Bounds along a uniform stretch of BeHe⁴⁺

Two electrons move in the continuum around fixed nuclei: Be and He are a distance R apart. In atomic units Ĥ = h₁ + h₂ + 1/r₁₂ + 8/R, with h = −∇²/2 − 4/r_Be − 2/r_He, and the last term of Ĥ is the Coulomb energy among the centres. A third electron is also added, with its own h and repulsions. The point group is C∞v, of whose rotations about the z axis only multiples of 45° are used to sort the states. Enclose the lowest singlet, triplet, doublet and quartet at R = 0.3, 0.5, 0.8, 1.25, 2 and 3, and the two-electron levels between those sizes.

Bounds are rounded outwards (lower ones down, upper ones up), with a²L rounded down and the tangents' coefficients up. Gaps come from the printed numbers.

Certified lower bounds on the lowest few levels of h are:

R | 1σ | 2σ | 3σ | 1π
0.3 | −14.030 | −4.906 | −3.952 | −4.326
0.5 | −12.134 | −5.354 | −3.633 | −4.114
0.8 | −10.601 | −5.542 | −3.304 | −3.791
1.25 | −9.621 | −5.060 | −3.001 | −3.391
2 | −9.011 | −4.125 | −2.829 | −2.956
3 | −8.668 | −3.384 | −2.793 | −2.653

The electrons' repulsion is positive, so filling those levels gives a lower bound, called bare. Bazley's bound restores part of the repulsion, by the Cauchy–Schwarz inequality 1/r₁₂ ≥ (Q r₁₂ Q)⁻¹ on a set Q of orbital pairs. Correlated Gaussians give the upper bound. If that lies below Bazley's bound ρ on the next level of the same symmetry (or a later one, if several are treated together), their residual, weighted by the inverse kinetic energy, gives a third lower bound (Temple and Lehmann). The lowest singlet has no node and so is totally symmetric, while for other spins the lower bounds are taken over every symmetry and Gaussians are tried in the likeliest. The leading configurations' weights are uncertified. These first tables omit the Coulomb energy among the centres, and give in brackets the gap to the upper bound as a share of the trial function's mean electron repulsion W.

R | lowest singlet found | W | bare | Bazley | ρ | best enclosure
0.3 | ¹Σ⁺ (1σ)² 99% | 2.654 | −28.060 | −25.433 (5.9%) | −17.404 | [−25.27613443, −25.27612814] (0.00024%)
0.5 | ¹Σ⁺ (1σ)² 98% | 2.320 | −24.268 | −21.948 (5.5%) | −15.877 | [−21.81984355, −21.81983527] (0.00036%)
0.8 | ¹Σ⁺ (1σ)² 98% | 2.142 | −21.202 | −19.030 (6.0%) | −14.741 | [−18.90225390, −18.90224665] (0.00034%)
1.25 | ¹Σ⁺ (1σ)² 97% | 2.155 | −19.242 | −17.062 (6.6%) | −13.716 | [−16.9201763, −16.9201368] (0.0018%)
2 | ¹Σ⁺ (1σ)² 98% | 2.187 | −18.022 | −15.823 (7.3%) | −12.543 | [−15.6633318, −15.6633190] (0.00059%)
3 | ¹Σ⁺ (1σ)² 98% | 2.190 | −17.336 | −15.138 (6.7%) | −11.689 | [−14.99026326, −14.99025746] (0.00026%)

R | lowest triplet found | W | bare | Bazley | ρ | best enclosure
0.3 | ³Σ⁺ 1σ 2σ 98% | 1.233 | −18.936 | −17.653 (1.2%) | −17.045 | [−17.638767, −17.637851] (0.074%)
0.5 | ³Σ⁺ 1σ 2σ 99% | 1.215 | −17.488 | −16.242 (1.1%) | −14.898 | [−16.228483, −16.228257] (0.019%)
0.8 | ³Σ⁺ 1σ 2σ 99% | 1.065 | −16.143 | −15.058 (1.1%) | −13.085 | [−15.0458361, −15.0457622] (0.0069%)
1.25 | ³Σ⁺ 1σ 2σ 99% | 0.826 | −14.681 | −13.836 (0.88%) | −11.83 | [−13.8288174, −13.8287639] (0.0065%)
2 | ³Σ⁺ 1σ 2σ 98% | 0.554 | −13.136 | −12.562 (1.9%) | −11.093 | [−12.5515188, −12.5514564] (0.011%)
3 | ³Σ⁺ 1σ 2σ 98% | 0.352 | −12.052 | −11.690 (0.60%) | −10.729 | [−11.688032, −11.687882] (0.043%)

R | lowest doublet found | W | bare | Bazley | ρ | best enclosure
0.3 | ²Σ⁺ | 4.829 | −32.966 | −27.810 (4.0%) | −27.539 | [−27.810, −27.617] (4.0%)
0.5 | ²Σ⁺ | 4.643 | −29.622 | −24.740 (3.8%) | −23.877 | [−24.6185, −24.5644] (1.2%)
0.8 | ²Σ⁺ | 4.296 | −26.744 | −22.305 (3.9%) | −20.749 | [−22.1469, −22.1354] (0.27%)
1.25 | ²Σ⁺ | 3.791 | −24.302 | −20.417 (4.3%) | −18.561 | [−20.25843, −20.25402] (0.12%)
2 | ²Σ⁺ | 3.245 | −22.147 | −18.828 (5.1%) | −17.212 | [−18.66552, −18.66370] (0.056%)
3 | ²Σ⁺ | 2.876 | −20.720 | −17.813 (5.2%) | −16.545 | [−17.664504, −17.663602] (0.031%)

R | lowest quartet found | W | bare | Bazley | ρ | best enclosure
0.3 | ⁴Σ⁺ | 2.697 | −23.262 | −19.991 (0.95%) | −18.73 | [−19.982, −19.9653] (0.62%)
0.5 | ⁴Π | 2.942 | −21.602 | −18.438 (1.1%) | −17.336 | [−18.4379, −18.4064] (1.1%)
0.8 | ⁴Π | 2.667 | −19.934 | −17.085 (0.97%) | −15.993 | [−17.0792, −17.0591] (0.75%)
1.25 | ⁴Π | 2.246 | −18.072 | −15.674 (0.85%) | −14.792 | [−15.6709, −15.6548] (0.72%)
2 | ⁴Π | 1.768 | −16.092 | −14.193 (1.2%) | −13.528 | [−14.193, −14.1722] (1.2%)
3 | ⁴Σ⁺ | 1.425 | −14.845 | −13.317 (0.72%) | −13.159 | [−13.317, −13.3067] (0.72%)

The other symmetries are above −14.167 at R = 2 and above −13.185 at 3, so ⁴Π and ⁴Σ⁺ cross between those sizes.

R | triplet − singlet with Bazley's bounds | with the best
0.3 | [7.62312814, 7.795149] | [7.63736114, 7.63828343]
0.5 | [5.57783527, 5.719743] | [5.59135227, 5.59158655]
0.8 | [3.84424665, 3.9842378] | [3.85641055, 3.85649170]
1.25 | [3.0841368, 3.2332361] | [3.0913194, 3.0914124]
2 | [3.1013190, 3.2715436] | [3.1118002, 3.1118754]
3 | [3.30025746, 3.450118] | [3.30222546, 3.30238126]

Scaling lengths by R turns R²Ĥ into a kinetic energy plus R times a fixed potential, so for the total energy R²E is concave. At each size a, adding the centres' unrounded energy gives totals L ≤ E ≤ U. Chords of a²L bound R²E from below, and the trial function, of kinetic energy T, gives the tangent a²T + a(U − T)R from above. U is raised by 0.0001, which covers the rounding of T for R ≥ a/2.

a | singlet [L, U] | T | a²L | tangent | halfway to the next size
0.3 | [1.3905, 1.3907] | 18.7807 | 0.1251 | 1.6903 − 5.2170R | E(0.4) ∈ [−4.2, −2.5]
0.5 | [−5.8199, −5.8197] | 15.0663 | −1.4550 | 3.7666 − 10.4430R | E(0.65) ∈ [−8.5, −7.1]
0.8 | [−8.9023, −8.9021] | 13.4735 | −5.6975 | 8.6231 − 17.9004R | E(1.025) ∈ [−10.6, −9.2]
1.25 | [−10.5202, −10.5200] | 13.4565 | −16.4379 | 21.0258 − 29.9706R | E(1.625) ∈ [−12.0, −10.4]
2 | [−11.6634, −11.6632] | 13.6283 | −46.6536 | 54.5132 − 50.5830R | E(2.5) ∈ [−12.7, −11.5]
3 | [−12.3236, −12.3234] | 13.6513 | −110.9124 | 122.8617 − 77.9241R | —

a | triplet [L, U] | T | a²L | tangent | halfway to the next size
0.3 | [9.0278, 9.0290] | 14.7491 | 0.8125 | 1.3275 − 1.7160R | E(0.4) ∈ [2.3, 4.0]
0.5 | [−0.2285, −0.2281] | 13.6606 | −0.0572 | 3.4152 − 6.9443R | E(0.65) ∈ [−3.9, −2.6]
0.8 | [−5.0459, −5.0456] | 12.4657 | −3.2294 | 7.9781 − 14.0090R | E(1.025) ∈ [−7.07, −6.11]
1.25 | [−7.4289, −7.4286] | 11.0019 | −11.6077 | 17.1905 − 23.0381R | E(1.625) ∈ [−8.7, −7.6]
2 | [−8.5516, −8.5513] | 10.0680 | −34.2064 | 40.2720 − 37.2386R | E(2.5) ∈ [−9.24, −8.45]
3 | [−9.0214, −9.0211] | 9.9387 | −81.1926 | 89.4483 − 56.8794R | —